Bounds on the spin states of a linear σ bridge between a t₂g² ion with an empty e_g orbital and an e_g³ ion

The cluster has seven orbitals and seven electrons, with model parameters in eV:
- ion A: orbitals xz, yz, xy and z² at ε = −6, with z² raised by 1.5; U = 8, J = 1
- ligand L: orbital z at ε = −4; U = 4
- ion B: orbitals z² and x²−y² at ε = −14, with x²−y² raised by 1; U = 8, J = 1
Each atom has Σ εᵢnᵢ + U Σ nᵢ↑nᵢ↓, plus Kanamori's (U − 5J/2)nᵢnⱼ − 2J Sᵢ·Sⱼ + J(c†ᵢ↑c†ᵢ↓cⱼ↓cⱼ↑ + h.c.) for each pair of its orbitals. The hopping −t Σσ (c†ᵢσ cⱼσ + h.c.) has t = 1 for A(z²)–L(z) and B(z²)–L(z).

E(S) is this finite model's lowest energy with total spin S, measured from −33 eV, the rounded minimum without hopping. Which spin is lowest, and how much of the Hilbert space does a proof need?

Bounds are rounded outwards (lower ones down, upper ones up, after a tiny safety margin that can shift even round values). Differences and percentages come from the printed numbers.

Write n(s) for an atom with n electrons and spin s. The atomic multiplets used below are
- A: 2(1) at −7; 2(0) at −5; 3(3/2) at −1.5; 3(1/2) at 1.5; 4(1) at 10.697 and 14.303; 4(0) at 12.697 and 16.303
- L: 0(0) at 0; 1(1/2) at −4; 2(0) at −4
- B: 2(1) at −22; 2(0) at −20; 3(1/2) at −22

Sort the states of spin S into classes by the multiplet on each atom. If a state's parts have lengths xₖ, then ⟨H⟩ ≥ Σ fₖxₖ² − 2Σ τₖₗxₖxₗ, where fₖ is class k's atomic energy and τₖₗ, for l < k, is the norm of the hopping between two classes. So this comparison matrix's lowest eigenvalue bounds E(S) from below. H also conserves the parity of the electron count in each of {A(z²), L(z), B(z²)}, A(xz), A(yz), A(xy) and B(x²−y²), so each parity sector can have its own matrix, and E(S) is at least the least of their bounds. Numerically a lowest state lies in (even, even, odd, odd, odd) for S = 1/2 and (even, odd, odd, even, odd) for S = 3/2. There the matrix has 30 classes for S = 1/2 and 22 classes for S = 3/2, of which the table lists the main ones.

class | A L B | f | τ to earlier rows, S = 1/2 | τ to earlier rows, S = 3/2 | x² at the bound, S = 1/2 | true weight
1 | 2(1) 2(0) 3(1/2) | 0 | – | – | 0.943 | 0.949
2 | 2(0) 2(0) 3(1/2) | 2 | – | no such state | 0.004 | <10⁻⁵
3 | 3(3/2) 1(1/2) 3(1/2) | 5.5 | 1.15 to 1 | 1.15 to 1 | 0.041 | 0.041
4 | 3(3/2) 2(0) 2(1) | 5.5 | 1.00 to 3 | 1.00 to 3 | 0.001 | 0.001
5 | 3(3/2) 2(0) 2(0) | 7.5 | no such state | 1.00 to 3 | – | –
6 | 3(1/2) 1(1/2) 3(1/2) | 8.5 | 0.816 to 1, 1.41 to 2 | 0.816 to 1 | 0.011 | 0.009
7 | 3(1/2) 2(0) 2(1) | 8.5 | 1.00 to 6 | 1.00 to 6 | 0.0002 | 0.00003
8 | 3(1/2) 2(0) 2(0) | 10.5 | 1.00 to 6 | no such state | 0.0001 | 0.00006
9 | 4(1) 1(1/2) 2(1) | 21.303 | 0.957 to 4, 0.957 to 7 | 0.957 to 4, 0.957 to 7 | <10⁻⁵ | <10⁻⁵
10 | 4(1) 0(0) 3(1/2) | 21.697 | 0.335 to 3, 0.237 to 6 | 0.335 to 3, 0.237 to 6 | 0.00002 | 0.00002
11 | 4(1) 1(1/2) 2(0) | 23.303 | 0.957 to 8 | 0.957 to 5 | <10⁻⁵ | <10⁻⁵
12 | 4(0) 0(0) 3(1/2) | 23.697 | 0.410 to 6 | no such state | <10⁻⁵ | <10⁻⁵
13 | 4(1) 0(0) 3(1/2) | 25.303 | 1.11 to 3, 0.781 to 6, 1.22 to 9, 0.707 to 11 | 1.11 to 3, 0.781 to 6, 1.22 to 9, 0.707 to 11 | 0.0001 | 0.0001
14 | 4(0) 0(0) 3(1/2) | 27.303 | 1.35 to 6 | no such state | 0.00003 | <10⁻⁵
the rest | … | … | … | … | <0.0001 | <0.0001

With their entries unrounded, the whole matrices' lowest eigenvalues are at least −0.32688 and −0.32229. Next, keep all states below a cut in f. Alone they give an upper bound. Keeping their coupling to the rest, whose own block is replaced by floors from its comparison matrix, gives a lower bound. For S = 1/2 the cuts keep 3, 17, 39, 156 and 222 of 784 states. The last row is a verified diagonalization, and the others took 4.5 s in all.

method | E(1/2) | E(3/2)
classes by charge alone | ≥ −0.66936 | ≥ −0.66522
classes by multiplet | ≥ −0.32688 | ≥ −0.32229
classes by multiplet and parity | ≥ −0.32688 | ≥ −0.32229
cut at 1 eV | [−0.327, 0.001] | [−0.323, 0.001]
cut at 3 eV | [−0.327, 0.001] | [−0.323, 0.001]
cut at 6 eV | [−0.32683, −0.23957] | [−0.32222, −0.23696]
cut at 10 eV | [−0.32236, −0.31229] | [−0.31719, −0.31234]
cut at 16 eV | [−0.31872, −0.31286] | [−0.31719, −0.31234]
all states | [−0.316721, −0.316720] | [−0.316175, −0.316174]

For S = 1/2 the multiplet bound in the sector shown misses the last row's upper end by 0.01016 eV, or 3.2% of |E(1/2)|, which measures the gain from hopping. Making the true state's couplings between classes all negative changes nothing, so the slack comes from its parts not attaining the norms and floors. The ground state is a doublet, as the same diagonalization puts the spins not shown at or above 2.882 eV, and the quartet is 0.545 to 0.547 meV higher. Only the last row puts every other spin shown above its energy.

With every hopping scaled, the bound by multiplet and parity and a Lanczos vector give these brackets.

factor | E(1/2) | E(3/2) | width/|E(1/2)|
0.25 | [−0.02009, −0.02003] | [−0.02007, −0.02003] | 0.30%
0.5 | [−0.08064, −0.07995] | [−0.08033, −0.07992] | 0.86%
1.5 | [−0.748, −0.700] | [−0.727, −0.698] | 6.9%
2 | [−1.345, −1.216] | [−1.286, −1.210] | 11%